Exactly solvable pieces for the spin-1/2 Heisenberg model on the J₁–J₂–J₃ honeycomb lattice, J = (1, 3/4, 1/4)

Spins 1/2 sit on the infinite J₁–J₂–J₃ honeycomb lattice. Its 2D cell has two sites (A1, A2), and A2(−1,0) is A2 shifted by (−1,0) cells. Each cell's twelve bonds form three symmetry classes:
class 1, J₁ = 1: A1–A2, A1–A2(−1,0), A1–A2(0,−1) (first neighbours, making a connected net)
class 2, J₂ = 3/4: A1–A1(1,0), A1–A1(0,1), A1–A1(1,−1), A2–A2(1,0), A2–A2(0,1), A2–A2(1,−1) (second neighbours, making separate nets)
class 3, J₃ = 1/4: A1–A2(1,−1), A1–A2(−1,1), A1–A2(−1,−1) (third neighbours, making separate nets)
H = Σ J Sᵢ·Sⱼ counts each bond once, with ħ = 1. Bound the ground-state energy per site, e.

Decimal bounds are rounded outwards (lower ones down, upper ones up). Gaps and percentages come from the printed numbers.

Let cₖ be the mean of ⟨S·S⟩ over class k. The classes have 3/2, 3 and 3/2 bonds per site, so e = (3/2)c₁ + (9/4)c₂ + (3/8)c₃. An operator inequality on a small piece, averaged over its symmetry copies, constrains c₁, c₂ and c₃ in any state. Minimizing e under such constraints gives a lower bound. A piece's sites are numbered as listed, and a sum of spins shares its letter with its quantum number.

Single bonds allow −3/4 ≤ c₁, c₂, c₃ ≤ 1/4, so e ≥ −99/32, with the optimum c = (−3/4, −3/4, −3/4).

Stars.
(a) On the six-arm star {A1, A2, A2(−1,0), A2(0,−1), A2(1,−1), A2(−1,1), A2(−1,−1)}, K = S₂+…+S₇ and T = S₁+K give S₁·K = (1/2)T(T+1) − (1/2)K(K+1) − 3/8, with minimum −2 at (K, T) = (3, 5/2) (next −3/2 at (2, 3/2), then −1 at (1, 1/2)). Its bonds 1–2, 1–3, 1–4 (class 1) and 1–5, 1–6, 1–7 (class 3) give 3c₁ + 3c₃ ≥ −2, which the last optimum's −9/2 violates.
(b) On the nine-arm star {A1, A2, A1(1,0), A1(−1,0), A1(0,1), A1(0,−1), A2(−1,0), A2(0,−1), A1(1,−1), A1(−1,1)}, K = S₂+…+S₁₀ and T = S₁+K give S₁·K = (1/2)T(T+1) − (1/2)K(K+1) − 3/8, with minimum −11/4 at (K, T) = (9/2, 4) (next −9/4 at (7/2, 3), then −7/4 at (5/2, 2)). Its bonds 1–2, 1–7, 1–8 (class 1) and 1–3, 1–4, 1–5, 1–6, 1–9, 1–10 (class 2) give 3c₁ + 6c₂ ≥ −11/4, which the last optimum's −27/4 violates.
By (a) and (b), e = (1/8)(3c₁ + 3c₃) + (3/8)(3c₁ + 6c₂) ≥ −1/4 − 33/32 = −41/32, now at c = (−5/12, −1/4, −1/4).

Simplices.
(c) On the triangle {A1, A1(1,0), A1(1,−1)}, T = S₁+S₂+S₃ gives S₁·S₂ + S₁·S₃ + S₂·S₃ = (1/2)T(T+1) − 9/8, with minimum −3/4 at T = 1/2 (next 3/4 at 3/2). Its three bonds of class 2 give 3c₂ ≥ −3/4, which the last optimum's −3/4 just meets.
(d) The triangle {A1, A2, A1(1,0)} has the levels of (c). Its bonds 1–2, 2–3 (class 1) and 1–3 (class 2) give 2c₁ + c₂ ≥ −3/4, which the last optimum's −13/12 violates.
(e) On the 5-site simplex {A1, A2, A1(1,0), A2(0,−1), A2(1,−1)}, T = S₁+…+S₅ gives (the sum of all pairs' products among S₁, S₂, S₃, S₄, S₅) = (1/2)T(T+1) − 15/8, with minimum −3/2 at T = 1/2 (next 0 at 3/2, then 5/2 at 5/2). Its bonds 1–2, 1–4, 2–3, 3–5 (class 1), 1–3, 2–4, 2–5, 4–5 (class 2) and 1–5, 3–4 (class 3) give 4c₁ + 4c₂ + 2c₃ ≥ −3/2, which the last optimum's −19/6 violates.
By (c), (d) and (e), e = (3/8)(3c₂) + (3/8)(2c₁ + c₂) + (3/16)(4c₁ + 4c₂ + 2c₃) ≥ −9/32 − 9/32 − 9/32 = −27/32, now at c = (−1/4, −1/4, 1/4).

Complete multipartite pieces gain nothing, as c = (−1/4, −1/4, 1/4) still satisfies all 28 inequalities kept for these pieces, which aren't listed here.

Pieces with weighted inner bonds.
(f) On the 6-site piece {A1, A2, A1(1,0), A1(0,1), A2(−1,0), A2(0,−1)}, K = S₃+S₄, L = S₅+S₆, M = K+L and T = S₁+S₂+M give S₁·S₂ + S₁·M + S₂·M + S₅·S₆ + S₃·S₄ = (1/2)T(T+1) − (1/2)M(M+1) + (1/2)L(L+1) + (1/2)K(K+1) − 9/4, with minimum −9/4 at (K, L, M, T) = (0, 0, 0, 0), (0, 1, 1, 0) and (1, 1, 2, 1) (next −5/4), up to swapping like groups of sites. Its five class-1 and six class-2 bonds give 5c₁ + 6c₂ ≥ −9/4, which the last optimum's −11/4 violates.
(g) On the three-triangle windmill {A1, A1(1,0), A1(0,1), A1(−1,0), A1(−1,1), A1(0,−1), A1(1,−1)}, K = S₂+S₃, L = S₄+S₅, M = S₆+S₇, N = K+L+M and T = S₁+N give 2S₁·N + S₆·S₇ + S₄·S₅ + S₂·S₃ = T(T+1) − N(N+1) + (1/2)M(M+1) + (1/2)L(L+1) + (1/2)K(K+1) − 3, with minimum −13/4 at (K, L, M, N, T) = (0, 0, 1, 1, 1/2), (0, 1, 1, 2, 3/2) and (1, 1, 1, 3, 5/2) (next −9/4), up to swapping like groups of sites. Its nine bonds of class 2, counted with their weights, give 15c₂ ≥ −13/4, which the last optimum's −15/4 violates.
(h) On the 7-site piece {A1, A2, A1(1,0), A1(0,1), A2(0,−1), A1(1,−1), A2(1,−1)}, K = S₁+S₂+S₃, L = S₅+S₆+S₇, M = S₄+L and T = K+M give 6K·M + 7(S₅·S₆ + S₅·S₇ + S₆·S₇) + 7(S₁·S₂ + S₁·S₃ + S₂·S₃) = 3T(T+1) − 3M(M+1) + (7/2)L(L+1) + (1/2)K(K+1) − 63/4, with minimum −33/2 at (K, L, M, T) = (1/2, 1/2, 1, 1/2) and (3/2, 3/2, 2, 1/2) (next −15 at (3/2, 1/2, 1, 1/2)). Its seven class-1, eight class-2 and three class-3 bonds, counted with their weights, give 46c₁ + 50c₂ + 18c₃ ≥ −33/2, which the last optimum's −39/2 violates.
By (f), (g) and (h), e = (13/120)(5c₁ + 6c₂) + (67/1800)(15c₂) + (1/48)(46c₁ + 50c₂ + 18c₃) ≥ −39/160 − 871/7200 − 11/32 = −5101/7200, now at c = (−19/100, −13/60, 461/2700).

Trial states give upper bounds.
Point the spins in a plane, with A1 at 0°, A2 at 75°, and turn them by 150° and 255° per cell along the two axes. Then c₁ = (1/6)cos 75° + (1/12)cos 180°, c₂ = (1/6)cos 105° + (1/12)cos 150° and c₃ = (1/6)cos 30° + (1/12)cos 180°, so e ≤ −0.2968.
Put A2 down and A1 up, reversing with each step along the second axis. Then 2 of 3, 4 of 6 and 0 of 3 bonds are antiparallel, so c = (−1/12, −1/12, 1/4) and e ≤ −7/32 = −0.21875.
On each antiparallel bond, with i up and j down, now apply exp(−2iθ SˣᵢSʸⱼ), and write s = sin θ, u = cos θ. These gates commute, and a partner of spin S shortens a site's mean spin by u^(2S). Summing 2S over a site's partners gives m = 6. With g = uᵐ⁻¹, a gated bond's ⟨S·S⟩ is multiplied by gᵢgⱼ + s(gᵢ + gⱼ), and any other's by u^(2S) for each partner that its ends don't share:
  c₁ = (1/12)u⁴ − (1/6)u¹⁰ − (1/3)su⁵
  c₂ = (1/12)u⁶ − (1/6)u¹⁰ − (1/3)su⁵
  c₃ = (1/12)u⁴ + (1/6)u⁸
At s = 0.25, c ≈ (−0.11837, −0.12295, 0.20199) and e ≤ −0.3784.
Or isolate the bond {A1, A2}, repeated in every cell. Rotation-averaged ground states make all other bonds vanish. So e ≤ (−3/4)/2 = −3/8 = −0.375.

Each row keeps the pieces above it, except in the last column. Gaps run from the exact fractions above to the −0.3784 of the gated state, relative to its magnitude.
pieces added | inequalities kept for these pieces (the strongest for each left side) | e ≥ | gap | e ≥ from these and single bonds
single bonds | 6 | −3.0938 | 718% | −3.0938
stars | 22 | −1.2813 | 239% | −1.2813
simplices | 7 | −0.8438 | 123% | −0.8438
complete multipartite pieces | 28 | −0.8438 | 123% | −0.8438
pieces with weighted inner bonds | 585 | −0.7085 | 87% | −0.7085
The last column also rests on:
  4c₁ + 4c₂ + c₃ ≥ −7/4, from equal weights on the triangular bipyramid {A1, A2, A1(0,1), A1(1,0), A2(−1,0)}
  3c₁ + 5c₂ + c₃ ≥ −7/4, from equal weights on the triangular bipyramid {A1, A2, A1(1,0), A1(0,1), A1(1,−1)}
  for complete multipartite pieces, e = (3/32)(−c₃) + (3/32)(4c₁ + 4c₂ + c₃) + (3/8)(3c₁ + 5c₂ + c₃) ≥ −3/128 − 21/128 − 21/32 = −27/32
Of the inequalities kept in all rows together, 632 aren't printed above, as no bound in the table needs them.

So −0.7085 ≤ e ≤ −0.3784. The gated state leaves slack 0.9205 in (f), 1.4058 in (g) and 8.5433 in (h). Multiplied by 13/120, 67/1800 and 1/48, that is 30%, 16% and 54% of the gap of 0.3301. With e ≤ −0.3784, single bonds and the lettered inequalities force c₁ ≥ −0.457; −0.217 ≤ c₂ ≤ 0.164.

Varying J₃ alone also uses:
  c₁ + 2c₂ + 6c₃ ≥ −11/4, from weights 2 (1–2, 1–3, 1–4, 1–5) and 1 (4–5) on the 5-site piece {A1, A2(−1,1), A2(−1,−1), A1(1,0), A2(1,−1)}
  3c₁ + 4c₂ + 4c₃ ≥ −9/4, from weights 3 (1–2) and 1 (1–3, 1–4, 1–5, 1–6, 2–3, 2–4, 2–5, 2–6) on the 6-site piece {A1, A2, A1(1,−1), A1(−1,1), A2(1,−1), A2(−1,1)}
  10c₁ + 20c₂ + 6c₃ ≥ −6, from weights 6 (1–2), 3 (1–3, 1–4, 1–5, 1–6, 2–3, 2–4, 2–5, 2–6) and 2 (4–5, 4–6, 5–6) on the 6-site piece {A1, A1(1,0), A1(0,1), A2(0,−1), A1(1,−1), A2(1,−1)}
  24c₁ + 51c₂ + 12c₃ ≥ −57/4, from weights 15 (1–2), 6 (1–3, 1–4, 1–5, 1–6, 1–7, 2–3, 2–4, 2–5, 2–6, 2–7) and 4 (5–6, 5–7, 6–7) on the 7-site piece {A1, A1(1,0), A1(0,1), A1(1,−1), A2, A2(0,−1), A2(1,−1)}
The bound is then a broken line:
J₃ | optimal c | e ≥
0 to 9/23 | (−19/100, −13/60, 461/2700) | −309/400 + (461/1800)J₃
9/23 to 83/191 | (−13/150, −13/60, −7/75) | −247/400 − (7/50)J₃
83/191 to 11/20 | (−1/36, −7/36, −11/36) | −23/48 − (11/24)J₃
11/20 to 23/20 | (0, −3/16, −3/8) | −27/64 − (9/16)J₃
23/20 to 2 | (7/108, −23/108, −43/108) | −55/144 − (43/72)J₃